Casimir bounds for a Heisenberg magnet on a graph of seven sites and eleven bonds

Site i has spin sᵢ and spin vector Sᵢ (ħ = 1). Enclose the lowest eigenvalue E₀ of
  (a) H = S₁·S₂ + S₁·S₃ + 2S₁·S₄ + S₂·S₅ + 3S₂·S₆ + 2S₃·S₄ + 3S₃·S₇ + S₄·S₆ + S₄·S₇ + 2S₅·S₆ + S₆·S₇, with all spins 1/2
  (b) H = 4S₁·S₂ + 2S₁·S₃ + 2S₁·S₄ + S₂·S₅ + S₂·S₆ + 4S₃·S₄ + 2S₃·S₇ + S₄·S₆ + 4S₄·S₇ + S₅·S₆ + S₆·S₇, with spin 3/2 on sites 1, 3 and 5; 1/2 on sites 2, 4, 6 and 7

Bounds are rounded outwards (lower ones down, upper ones up). Percentages come from the rounded numbers as printed.

(a) Giving each term its own lowest eigenvalue, E₀ ≥ −27/2. Larger blocks can do better, and the addition of angular momenta solves some of them.

If the spins of two groups of sites add up to p ≥ q, the scalar product of their spin vectors is at least −q(p + 1). Allowing stars (a site with some of its neighbours), write H as the sum of the left sides in
  S₁·S₄ ≥ −(1/2)·(3/2) = −3/4
  2S₃·S₇ ≥ −2·(1/2)·(3/2) = −3/2
  S₂·(S₁ + S₅ + S₆) ≥ −(1/2)·(5/2) = −5/4
  S₃·(S₁ + S₄ + S₇) ≥ −5/4
  S₄·(S₁ + S₃ + S₇) ≥ −5/4
  S₆·(S₂ + S₅) ≥ −(1/2)·2 = −1
  S₆·(S₂ + S₄ + S₅ + S₇) ≥ −(1/2)·3 = −3/2
The shared terms add up: 1 + 1 = 2 for S₁·S₄, S₃·S₄, S₅·S₆; 2 + 1 = 3 for S₃·S₇; 1 + 1 + 1 = 3 for S₂·S₆. So E₀ ≥ −17/2 = −8.5.

Over all pairs of a group with total spin S, Σ Sᵢ·Sⱼ = [S(S+1) − Σ sᵢ(sᵢ+1)]/2. Allowing fully connected groups, write H as the sum of the left sides in
  S₂·S₆ ≥ −3/4
  2S₃·S₇ ≥ −3/2
  S₁·(S₂ + S₄) ≥ −1
  S₆·(S₂ + S₄ + S₅ + S₇) ≥ −3/2
  S₁·S₃ + S₁·S₄ + S₃·S₄ ≥ (3/4 − 3·(3/4))/2 = −3/4
  S₂·S₅ + S₂·S₆ + S₅·S₆ ≥ −3/4
  S₃·S₄ + S₃·S₇ + S₄·S₇ ≥ −3/4
Here 1 + 1 + 1 = 3 for S₂·S₆; 2 + 1 = 3 for S₃·S₇; 1 + 1 = 2 for S₁·S₄, S₅·S₆, S₃·S₄. So E₀ ≥ −7. Allowing bipartite blocks (two groups with every bond between them) gains nothing.

For an upper bound, take 2a + 5b − c, where a = (1,2)(3,7)(5,6), b = (1,4)(2,6)(3,7), c = (1,5)(2,4)(3,7) are products of singlets (↑↓ − ↓↑)/√2, with the free spin up. Between two of them, Sᵢ·Sⱼ is −3/4 or 3/4 times the overlap if their bonds link i to j in an odd or even number of steps, and otherwise 0. So
  ⟨a|H|a⟩ = (3/4)(−1 − 3 − 2) = −9/2
  ⟨a|b⟩ = 1/4, ⟨a|H|b⟩ = (3/16)(−1 − 2 + 1 − 3 − 3 − 1 − 2) = −33/16
  ⟨a|c⟩ = 1/4, ⟨a|H|c⟩ = (3/16)(−1 + 2 + 1 − 3 − 3 + 1 − 2) = −15/16
  ⟨b|H|b⟩ = (3/4)(−2 − 3 − 3) = −6
  ⟨b|c⟩ = 1/4, ⟨b|H|c⟩ = (3/16)(1 − 2 − 1 − 3 − 3 + 1 + 2) = −15/16
  ⟨c|H|c⟩ = (3/4)(−3) = −9/4
and ⟨H⟩ = [4·(−9/2) + 20·(−33/16) − 4·(−15/16) + 25·(−6) − 10·(−15/16) − 9/4]/[4 + 20·(1/4) − 4·(1/4) + 25 − 10·(1/4) + 1] = −529/84 ≤ −6.2976.

Hence −7 ≤ E₀ ≤ −6.2976, a gap of 11% of the trial energy's depth below the spectrum's mean (at 0). Numerically (uncertified) E₀ ≈ −6.3567, so the lower bound has 92% of the slack.

(b) Term by term, E₀ ≥ −121/4.

Allowing stars, write H as the sum of the left sides in
  2S₁·S₂ ≥ −2·(1/2)·(5/2) = −5/2
  S₅·S₆ ≥ −5/4
  S₁·(S₂ + S₃ + S₄) ≥ −(3/2)·(7/2) = −21/4
  S₂·(S₁ + S₅ + S₆) ≥ −(1/2)·(9/2) = −9/4
  S₃·(S₁ + S₄ + S₇) ≥ −21/4
  2S₄·(S₃ + S₇) ≥ −2·(1/2)·3 = −3
  S₄·(S₁ + S₃ + S₆ + S₇) ≥ −(1/2)·5 = −5/2
  S₇·(S₃ + S₄ + S₆) ≥ −(1/2)·(7/2) = −7/4
Here 2 + 1 + 1 = 4 for S₁·S₂, S₄·S₇; 1 + 1 = 2 for S₁·S₃, S₁·S₄, S₃·S₇; 1 + 2 + 1 = 4 for S₃·S₄. So E₀ ≥ −95/4 = −23.75.

Allowing fully connected groups, write H as the sum of the left sides in
  4S₁·S₂ ≥ −4·(1/2)·(5/2) = −5
  S₄·S₇ ≥ −3/4
  2[S₁·S₃ + S₁·S₄ + S₃·S₄] ≥ 2(3/4 − 2·(15/4) − 3/4)/2 = −15/2
  S₂·S₅ + S₂·S₆ + S₅·S₆ ≥ (3/4 − 2·(3/4) − 15/4)/2 = −9/4
  2[S₃·S₄ + S₃·S₇ + S₄·S₇] ≥ 2(3/4 − 15/4 − 2·(3/4))/2 = −9/2
  S₄·S₆ + S₄·S₇ + S₆·S₇ ≥ −3/4
Here 1 + 2 + 1 = 4 for S₄·S₇; 2 + 2 = 4 for S₃·S₄. So E₀ ≥ −83/4 = −20.75. Allowing bipartite blocks gains nothing.

For an upper bound, take the state with
  S₁ + S₄ + S₇ (spin 5/2) and S₂ + S₃ (spin 2) coupled to spin 1/2 up, with scalar product −7 and ⟨S₁ᶻ⟩ = 7/10, ⟨S₂ᶻ⟩ = −1/6, ⟨S₃ᶻ⟩ = −1/2, ⟨S₄ᶻ⟩ = ⟨S₇ᶻ⟩ = 7/30
  S₆ and S₅ coupled to spin 1 up, with scalar product −5/4 and ⟨S₅ᶻ⟩ = 5/4, ⟨S₆ᶻ⟩ = −1/4
In a group of sites at its largest spin p, Sᵢ acts as sᵢ/p times the group's spin, and an inner bond gives sᵢsⱼ. The moments follow from a rule: if spins p and q are coupled to total spin S with Sᶻ = S, the first has the mean z component [S(S+1) + p(p+1) − q(q+1)]/(2S + 2). A bond between separate factors of the state gives ⟨Sᵢᶻ⟩⟨Sⱼᶻ⟩. This gives ⟨H⟩ = 4·(−21/20) + 2·(−63/20) + 2·(3/4) + (−1/6)·(5/4) + (−1/6)·(−1/4) + 4·(−21/20) + 2·(−21/20) + (7/30)·(−1/4) + 4·(1/4) − 5/4 + (−1/4)·(7/30) = −95/6 ≤ −15.8333.

Hence −20.75 ≤ E₀ ≤ −15.8333, a gap of 31% of the trial energy's depth below the spectrum's mean (at 0). Numerically E₀ ≈ −17.3096, so the lower bound has 70% of the slack.